Ground state of a quantum graph with one independent loop and seven Dirichlet ends

The wires are AB, BD, DE, DF, GH, HK, KM, KN, MN, EO, GO of length 1; BC, DG, HI, IJ, IL, EO, HO, IO, MO, NO of length 3. On each, the Hamiltonian is −d²/dx². At an end marked O, ψ = 0. At the vertices A to N, ψ is continuous and its outgoing slopes add up to zero. Bound the lowest level λ₁.

Bounds are rounded outwards (lower ones down, upper ones up), and the tabulated energies are rounded up. Gaps come from the printed bounds.

The total length is 41, and cutting AB, BC, BD, DF, IJ or IL would isolate a part from O, so rearrangement onto an interval with one free end gives λ₁ ≥ π²/6724 ≥ 0.00146.

The torsion function w solves −w″ = 1. Its vertex values, named after the vertices, obey Σ(own − neighbour's)/ℓ = Σℓ/2, summed over a vertex's wires, of lengths ℓ:

2A − 2B = 1
−6A + 14B − 2C − 6D = 15
−2B + 2C = 9
−3B + 10D − 3E − 3F − G = 9
−6D + 14E = 15
−2D + 2F = 1
−2D + 14G − 6H = 15
−3G + 8H − I − 3K = 12
−H + 4I − J − L = 18
−2I + 2J = 9
−2H + 6K − 2M − 2N = 3
−2I + 2L = 9
−6K + 14M − 6N = 15
−6K − 6M + 14N = 15

So (A, B, C, D, E, F, G, H, I, J, K, L, M, N) = (2061, 2003, 2525, 1481, 759, 1539, 863, 1230, 2181, 2703, 1226, 2703, 1137, 1137)/116.

wire | ℓ | w, with x from the first end | maximum | ∫w | ∫w²
AB | 1 | 2061/116 − x²/2 | 17.77 at A | 17.60 | 310
BC | 3 | 2003/116 + 3x − x²/2 | 21.77 at C | 60.80 | 1238
BD | 1 | 2003/116 − 4x − x²/2 | 17.27 at B | 15.10 | 230
DE | 1 | 1481/116 − 166x/29 − x²/2 | 12.77 at D | 9.74 | 98
DF | 1 | 1481/116 + x − x²/2 | 13.27 at F | 13.10 | 172
DG | 3 | 1481/116 − 8x/29 − x²/2 | 12.77 at D | 32.56 | 361
GH | 1 | 863/116 + 425x/116 − x²/2 | 10.60 at H | 9.10 | 84
HI | 3 | 615/58 + 491x/116 − x²/2 | 18.80 at I | 46.36 | 733
HK | 1 | 615/58 + 27x/58 − x²/2 | 10.71 at x = 27/58 | 10.67 | 114
IJ | 3 | 2181/116 + 3x − x²/2 | 23.30 at J | 65.41 | 1431
IL | 3 | 2181/116 + 3x − x²/2 | 23.30 at L | 65.41 | 1431
KM | 1 | 613/58 − 31x/116 − x²/2 | 10.57 at K | 10.27 | 105
KN | 1 | 613/58 − 31x/116 − x²/2 | 10.57 at K | 10.27 | 105
MN | 1 | 1137/116 + x/2 − x²/2 | 9.927 at x = 1/2 | 9.89 | 98
EO | 3 | 759/116 − 79x/116 − x²/2 | 6.543 at E | 12.06 | 60
EO | 1 | 759/116 − 701x/116 − x²/2 | 6.543 at E | 3.35 | 15
GO | 1 | 863/116 − 805x/116 − x²/2 | 7.440 at G | 3.80 | 19
HO | 3 | 615/58 − 59x/29 − x²/2 | 10.60 at H | 18.16 | 138
IO | 3 | 2181/116 − 553x/116 − x²/2 | 18.80 at I | 30.45 | 398
MO | 3 | 1137/116 − 205x/116 − x²/2 | 9.802 at M | 16.95 | 120
NO | 3 | 1137/116 − 205x/116 − x²/2 | 9.802 at N | 16.95 | 120

For a positive function, the least value of −w″/w is a lower bound (Barta), so λ₁ ≥ 1/max w ≥ 0.04291. As a trial state, w gives λ₁ ≤ ∫w/∫w² ≈ 478.0/7380, at most 0.06477.

Grounding one more vertex (ψ = 0 there) gives a lowest level of at most λ₂. The new torsion function peaks at 22.97 for A, 22.83 for B, 23.05 for C, 22.65 for D, 576/25 for E, 22.94 for F, 234/11 for G, 20 for H, 21.09 for I, 21.47 for J, 899/43 for K, 21.47 for L, 21.66 for M and 21.66 for N. With H grounded it has A = 16, B = 31/2, C = 20, D = 11, E = 81/14, F = 23/2, G = 37/14, I = 27/2, J = 18, K = 7/2, L = 18, M = 9/2, N = 9/2 and peaks at C, so Barta gives λ₂ ≥ 0.0500.

The energy of w is 478.0/7380 ≈ 0.06477, and its variance is 41/7380 − 0.06477² ≈ 0.00136. Temple's inequality needs λ₂ above that energy, so 0.05 is of no use with w. Each further step solves −v″ = w and replaces w by v. The table gives its energy and variance, and Temple's bound both with λ₂ ≥ 0.05 and with λ₂ ≥ 0.0701, which an exact count of levels proves.

step | upper | variance | lower, with 0.05 | with 0.0701 | smaller gap/upper | time so far
1 | 0.06477 | 0.00136 | no bound | no bound | – | <1 ms
2 | 0.05986 | 7.20×10⁻⁵ | no bound | 0.05282 | 12% | 3 ms
3 | 0.059133 | 1.43×10⁻⁵ | no bound | 0.05782 | 2.2% | 6 ms
4 | 0.05887 | 6.54×10⁻⁶ | no bound | 0.05828 | 1.0% | 9 ms

With the bound on λ₂ at 1.19 times the last energy, this converges slowly. On a wire of length ℓ, a solution of energy k² is fixed by its end values, which allows an exact count. The number of levels below k² is Σ⌊kℓ/π⌋ plus the number of negative Gaussian pivots of the vertex matrix with diagonal Σ cot kℓ and off-diagonals −1/sin kℓ.

Here every kℓ is below π, so only the pivots count.

k | pivots, A to N | count
0.2415 | 4.06, 4.94, 0.669, 7.34, 6.87, 0.852, 7.26, 7.97, 4.23, 0.592, 9.70, 0.074, 6.72, 0.025 | 0
0.2416 | 4.06, 4.94, 0.669, 7.33, 6.86, 0.850, 7.25, 7.97, 4.23, 0.591, 9.70, 0.073, 6.70, −0.034 | 1

The count alone gives 0.058322 ≤ λ₁ ≤ 0.058371.